A stack of three layers of electrons and holes

Fermions with the Coulomb interaction fill parallel planes, each with density 1/(πr_s²) and a neutralizing background in that plane, with no tunnelling. In Hartree units, we bound the ground-state energy per particle, ε, for d = 5, 15 and 20.

Layer | Height z | Charge | r_s | Flavours | Principal masses
1 | 0 | −1 | 8 | 4 | 1
2 | d | −1 | 8 | 2 | 1, 9
3 | 2d | 1 | 15 | 2 | 1

Bounds on ε are rounded outwards (lower ones down, upper ones up). Gaps and the trial's gain come from the printed numbers.

A layer with ν flavours has kinetic energy at least t = 1/(ν m r_s²), and its Fermi sea has the exchange energy −8/(3π√ν r_s), with m the masses' geometric mean and exchange reduced by the ellipse. From above, each layer is independently a sea, a polarized sea or a crystal (a polarized determinant of Gaussians on a triangular lattice). Let x be its share of the particles.

Layer | Share x | t | Exchange | Best state | Kinetic | Potential
1 | 225/514 | 0.00391 | −0.0531 | crystal | 0.02243 | −0.11791
2 | 225/514 | 0.00260 | −0.0697 | crystal | 0.01739 | −0.12425
3 | 64/514 | 0.00222 | −0.0400 | crystal | 0.00890 | −0.06627
So Σxt = 0.00313 and ε ≤ −0.0957.

From below (Onsager, Lieb–Narnhofer), smear each charge of layer i, and its background, over a ball of radius Rᵢ, and let zᵢⱼ be the layers' distances. By Newton's theorem that can only lower repulsion, and leaves attraction alone if Rᵢ + Rⱼ ≤ zᵢⱼ. The smeared energy is positive, once the self-energies 3x/(5R) are added. A sheet's potential is −2πn|z|, so unsmearing the backgrounds costs xᵢ⟨|zᵢⱼ + h − h′| − zᵢⱼ⟩/r_s,j² for each ordered pair of layers, h and h′ being heights in their balls. Within a layer that's 18xR/(35r_s²). For hollow shells 3/5 and 18/35 become 1/2 and 2/3.

d = 5 | 1 | 2 | 3
R | 7.19 | 3.16 | 1.84
R/r_s | 0.90 | 0.40 | 0.12
self-energy | 0.03653 | 0.08312 | 0.04060
own background | 0.02529 | 0.01112 | 0.00052
Opposite charges about touch for 2–3 (3.16 + 1.84 ≤ 5). The overlap 1–2 (7.19 + 3.16 > 5) costs 0.00272. So ε ≥ 0.00313 − 0.16025 − 0.03693 − 0.00272, which certifies −0.1968.

d = 15 | 1 | 2 | 3
R | 8.6 | 7.6 | 7.4
R/r_s | 1.1 | 0.95 | 0.49
self-energy | 0.03054 | 0.03456 | 0.01010
own background | 0.03025 | 0.02673 | 0.00211
Opposite charges about touch for 2–3 (7.6 + 7.4 ≤ 15). The overlap 1–2 costs less than 0.00001. So ε ≥ 0.00313 − 0.07520 − 0.05909 − 0.00001, which certifies −0.1312.

d = 20 | 1 | 2 | 3
R | 8.6 | 8.3 | 11.7
R/r_s | 1.1 | 1.0 | 0.78
self-energy | 0.03054 | 0.03164 | 0.00639
own background | 0.03025 | 0.02920 | 0.00333
Opposite charges about touch for 2–3 (8.3 + 11.7 ≤ 20). No two layers' balls overlap. So ε ≥ 0.00313 − 0.06857 − 0.06278, which certifies −0.1283.

ε ≥ | d = 5 | d = 15 | d = 20
equal shells | −0.2206 (R = 2.5) | −0.1347 (R = 7.3) | −0.1347 (R = 7.3)
unequal shells | −0.1831 | −0.1339 | −0.1329
unequal balls | −0.1968 | −0.1312 | −0.1283
best gap/0.0988, the trial's gain over Σxt | 88% | 36% | 33%